Closed-form bounds for a C₂₀H₁₆ hydrocarbon with three hexagons in the Hubbard model

The molecule is C₂₀H₁₆, with the SMILES C=C(C=Cc1ccccc1)c1cccc2ccccc12. Its 20 carbons, numbered in that order, have one π orbital each, and the 22 bonds are 1–2–…–10, 11–12–…–20, 2–11, 5–10, 11–20 and 15–20. The Hamiltonian is H = −t Σ hᵢⱼ + U Σ nᵢ↑nᵢ↓, where hᵢⱼ = Σσ (c†ᵢσ cⱼσ + h.c.) hops along a bond. Here t = 1 and U = 2.4, so energies are in units of t.

We bracket E₀, the lowest energy of this finite lattice model with 20 π electrons, from the bond graph and its spectrum. Working figures are rounded, while bounds come from interval arithmetic.

Bounds are rounded outwards (lower ones down, upper ones up), and working figures to the nearest. Gaps and percentages come from the printed bounds, and a percentage after “at least” is rounded down.

The graph is bipartite, with the 10 atoms 1, 3, 5, 7, 9, 11, 13, 15, 17 and 19 on one sublattice and 10 on the other, so by Lieb's theorem the ground state has spin 0. Its adjacency matrix A has no zero eigenvalues, and the eigenvalues are ±x, where y = x² solves y¹⁰ − 22y⁹ + 202y⁸ − … + 36 = 0. So x = 2.3985, 2.1540, 1.8686, 1.5657, 1.3667, 1.1059, 1 (twice), 0.6338 and 0.4144. Dropping the repulsion gives E₀ ≥ −2Σx ≥ −27.016.

Langer and Mattis's bound splits H − 12 by spin, into two copies of Tσ + 0.6Σsᵢ(nᵢσ − ½), where Tσ is one spin's hopping and sᵢ = 2nᵢ,−σ − 1 = ±1 is conserved. With s the diagonal matrix of those signs, each is at least −½tr√(A² + 0.36 − 0.6(As + sA)). Changing sign on one sublattice reverses only the last term, so by concavity it can be dropped:
E₀ ≥ 12 − tr√(A² + 0.36) ≈ 12 − 2(2.4724 + 2.2360 + 1.9626 + 1.6767 + 1.4926 + 1.2582 + 2×1.1662 + 0.8728 + 0.7292) = −18.0658, and the certified bound is E₀ ≥ −18.066.

Counting closed walks avoids the eigenvalues. From tr A² = 44, Jensen's inequality gives E₀ ≥ 12 − 20√(11/5 + 0.36) ≥ −20.001. The graph has 22 bonds, 29 two-bond paths, 38 three-bond paths, five three-armed stars and three 6-cycles, so tr A⁴ = 2×22 + 4×29 = 160 and tr A⁶ = 2×22 + 12×29 + 6×38 + 12×5 + 12×3 = 716. The Gauss rule with these moments of y = x² has nodes at the roots of 79y² − 455y + 369, 0.9766 and 4.7829, with weights 13.5717 and 6.4283. It can only overestimate √(y + 0.36), whose fourth derivative is negative, so E₀ ≥ −18.269, which recovers 90% of the 1.935 that Jensen lost.

For upper bounds, let the two spins fill the negative levels of −A with opposite staggered potentials ±Δ. At Δ = 0.4, with ω = √(x² + Δ²), each eigenvalue ±x contributes −x²/ω to the hopping energy and Δ/ω to the total staggered moment.

x | eigenvalues | ω | x²/ω | Δ/ω
2.3985 | 2 | 2.432 | 2.365 | 0.164
2.1540 | 2 | 2.191 | 2.118 | 0.183
1.8686 | 2 | 1.911 | 1.827 | 0.209
1.5657 | 2 | 1.616 | 1.517 | 0.248
1.3667 | 2 | 1.424 | 1.312 | 0.281
1.1059 | 2 | 1.176 | 1.040 | 0.340
1.0000 | 4 | 1.077 | 0.929 | 0.371
0.6338 | 2 | 0.749 | 0.536 | 0.534
0.4144 | 2 | 0.576 | 0.298 | 0.694

The hopping energy is −25.742, and the moment per atom is m = 0.3395. Each atom's double occupancy is (1 − mᵢ²)/4, and uneven moments only lower the total, so this spin-density wave's repulsion is at most 12(1 − m²) ≈ 10.617, and E₀ ≤ −15.124. A self-consistent unrestricted determinant reaches −15.197, with |n↑ − n↓| = 0.70 (1), 0.49 (4), 0.47 (3), 0.39 (14), 0.37 (2, 12), 0.35 (16), 0.34 (6, 10, 19), 0.33 (13), 0.32 (8, 11), 0.31 (18), 0.30 (7, 9, 17), 0.26 (5), 0.24 (20) and 0.23 (15) on the atoms in brackets.

The free determinant Φ can also be mixed with Σ(nᵢ↑ − ½)(nᵢ↓ − ½)Φ. Φ's bond orders pᵢⱼ = (sign A)ᵢⱼ are 0.805 (1–2), 0.438 (2–3), 0.384 (2–11), 0.815 (3–4), 0.433 (4–5), 0.601 (5–6), 0.681 (6–7), 0.656 (7–8), 0.667 (11–12), 0.511 (11–20), 0.619 (12–13), 0.714 (13–14), 0.551 (14–15), 0.555 (15–16), 0.523 (15–20), 0.723 (16–17), 0.606 (17–18), 0.719 (18–19) and 0.568 (19–20) up to symmetry. Before rounding, they have Σp⁴ = 3.837 over all pairs and Σp³ = 5.584 over bonds. By Wick's theorem the new state has norm² v = (20 + 2×3.837)/16 = 1.730, and lies (27.015 + 2×5.584)/(4v) = 5.518 above Φ. This two-state mixture has about −15.015 + 2.759 − √(2.759² + 5.76v), and gives E₀ ≤ −16.448.

With the two-state mixture, −18.066 ≤ E₀ ≤ −16.448, a gap of 9.8% of that state's binding energy from separate atoms. A matrix-product state of bond dimension 200 reaches −17.018, so at least 35% of that gap is on the upper side. Redoing the closed-form constructions at other U, with Δ retuned (to 0, the free determinant, for U ≤ 2), gives:

U | E₀ ≥ | ≤ spin-density wave | ≤ two-state mixture | gap to the best of these
0.5 | −24.666 | −24.515 | −24.592 | 0.30%
1 | −22.602 | −22.015 | −22.312 | 1.3%
2 | −19.202 | −17.015 | −18.068 | 6.3%
4 | −14.460 | −10.152 | −10.196 | 42%
8 | −9.320 | −5.381 | 4.868 | 73%
16 | −5.225 | −2.734 | 34.522 | 91%